Enclosing the natural occupation numbers of SF₂

SF₂ lies in the yz plane, with z pointing from S along the bisector of its two equal bonds. It has S–F = 1.62 Å and ∠FSF = 100°. Ĥ is the Coulomb Hamiltonian of 20 electrons (14 more are frozen) in 12 orbitals: 5a₁² 3b₂² 6a₁² 4b₂² 2b₁² 7a₁² 1a₂² 5b₂² 8a₁² 3b₁² of Hartree–Fock (RHF) in cc-pVDZ, and the 2 virtual combinations closest to the STO-3G space. Its rounded integrals define a finite-basis problem, not the continuum one. Energies are in mEh, with totals counted from E(RHF) = −596.333 Eh. The Fock levels are 5a₁ −1658 (85% on F), 3b₂ −1621 (94% on F), 6a₁ −986 (60% on S), 4b₂ −755 (80% on F), 2b₁ −734, 7a₁ −734, 1a₂ −693 (100% on F), 5b₂ −658 (100% on F), 8a₁ −595 (54% on F), 3b₁ −404 (84% on S), 6b₂ 224 (74% on S) and 9a₁ 247 (65% on S). Percentages are uncertified weights of orbitals on sets of like atoms and, below, of vectors in excitations i → a of the RHF determinant (only the largest are listed).

ψ is the lowest of 480 ¹A₁ states (in C₂v), and n₁ ≥ … ≥ n₁₂ are the eigenvalues of its spin-summed one-electron density matrix. Given sharp floors L under its energy and β under the next level, bound them from the energies E and occupations of trial states φ: the normalized Møller–Plesset wavefunctions through a given order. Bounds are rounded outwards. Widths are taken from the printed bounds; other table entries, intermediate steps and diagnostics use unrounded values.

As an exception, sums of occupations come from their rounded bounds. The margin (±) from Weyl's inequality is rounded up.

The second ¹A₁ level (58% 5b₂ → 6b₂), rounded down, is β = 363. A verified Cholesky factorization of Ĥ − β plus a rank-one term proves that only ψ lies below it (this step needs the whole matrix, and is not timed below). A converged Temple bound gives L ≈ −56.9564. By Eckart, the angle between φ and ψ has sin²θ ≤ (E − L)/(β − L). Half of any orbital's occupation is a probability, sin²α, and no measurement separates two states by more than their angle, so α moves by at most θ. By min–max this holds for each n_k.

Order 2 lies 1.2067 above L, so θ ≤ arcsin √(1.2067/419.956) < 0.05364. Its n₁₁ = 0.0325 has α = 0.1278, so ψ's lies between 2 sin²(0.1278 − θ) and 2 sin²(0.1278 + θ), in [0.010, 0.066]. Its n₁₀ = 1.9747 has α = 1.4581, so ψ's lies between 2 sin²(1.4581 − θ) and 2 sin²(1.4581 + θ), in [1.945, 1.994]. Weyl's inequality with the trace distance gives only n₁₁ = 0.0325 ± 0.108, which does not even prove it positive. The last column divides by the uncertified true n₁₁ = 0.0416.
φ | dimension | ms to find φ | E − L | θ ≤ | true θ (uncertified) | n₁₀ of φ | of ψ | n₁₁ of φ | of ψ | width/n₁₁
RHF | 1 | <0.1 | 57.0 | 0.378 | 0.21 | 2 | [1.728, 2] | 0 | [0, 0.272] | 6.5
order 1 | 76 | 0.8 | 6.96 | 0.130 | 0.081 | 1.9846 | [1.907, 2] | 0.0215 | [0, 0.107] | 2.6
order 2 | 480 | 1 | 1.21 | 0.0537 | 0.033 | 1.9747 | [1.945, 1.994] | 0.0325 | [0.010, 0.066] | 1.3
order 3 | 480 | 2 | 0.270 | 0.0254 | 0.015 | 1.9697 | [1.956, 1.981] | 0.0383 | [0.025, 0.054] | 0.70
order 4 | 480 | 2 | 0.0734 | 0.0133 | 0.0073 | 1.9678 | [1.960, 1.975] | 0.0402 | [0.033, 0.048] | 0.36
order 6 | 480 | 2 | 0.00892 | 0.00461 | 0.0021 | 1.9666 | [1.9642, 1.9690] | 0.0414 | [0.0387, 0.0441] | 0.13
order 8 | 480 | 3 | 0.00159 | 0.00195 | 0.00072 | 1.9664 | [1.9654, 1.9675] | 0.0416 | [0.0404, 0.0427] | 0.055

With order 8's θ ≤ 0.00195, the largest occupations are:
occupation | φ's natural orbital | in φ | α | in ψ
n₁ | 100% 1a₂ | 1.9998 | 1.5606 | [1.99970, 1.99987]
n₂ | 96% 2b₁ | 1.9998 | 1.5605 | [1.99970, 1.99987]
n₃ | 89% 5a₁ | 1.9998 | 1.5603 | [1.99968, 1.99986]
n₄ | 93% 3b₂ | 1.9998 | 1.5602 | [1.99968, 1.99986]
n₅ | 96% 3b₁ | 1.9972 | 1.5333 | [1.99688, 1.99747]
n₆ | 85% 7a₁ | 1.9970 | 1.5319 | [1.99666, 1.99728]
n₇ | 79% 5b₂ | 1.9951 | 1.5211 | [1.99467, 1.99545]
n₈ | 77% 6a₁ | 1.9936 | 1.5141 | [1.99313, 1.99402]
n₉ | 73% 4b₂ | 1.9713 | 1.4507 | [1.9703, 1.9723]
n₁₀ | 82% 8a₁ | 1.9664 | 1.4409 | [1.9654, 1.9675]
n₁₁ | 100% 9a₁ | 0.0416 | 0.1446 | [0.0404, 0.0427]

The weak occupations, from n₁₁ on and including those not shown, add up to [0.0781, 0.0826], while 20 less the others gives [0.0765, 0.0842]. Between 0.02 and 1.98, a common rule for choosing active orbitals, lie n₉ to n₁₂, and provably no others. Lowering L by 0.1 would widen n₁₁ to [0.033, 0.051], by 1 to [0.018, 0.074] and by 10 to [0, 0.173].

Varying S–F, with new orbitals, order 8 gives:
S–F | E − L | β − L | θ ≤ | n₁₀ of φ | of ψ | n₁₁ of φ | of ψ
1.62 Å | 0.00159 | 420 | 0.00195 | 1.9664 (8a₁) | [1.9654, 1.9675] | 0.0416 (9a₁) | [0.0404, 0.0427]
1.90 Å | 0.573 | 221 | 0.0510 | 1.9108 (8a₁) | [1.864, 1.949] | 0.1018 (9a₁) | [0.061, 0.152]
2.20 Å | 19.5 | 110 | 0.436 | 1.7990 (8a₁) | [1.054, 2] | 0.2174 (9a₁) | [0, 0.973]
2.60 Å | – | – | no bound | – | – | – | –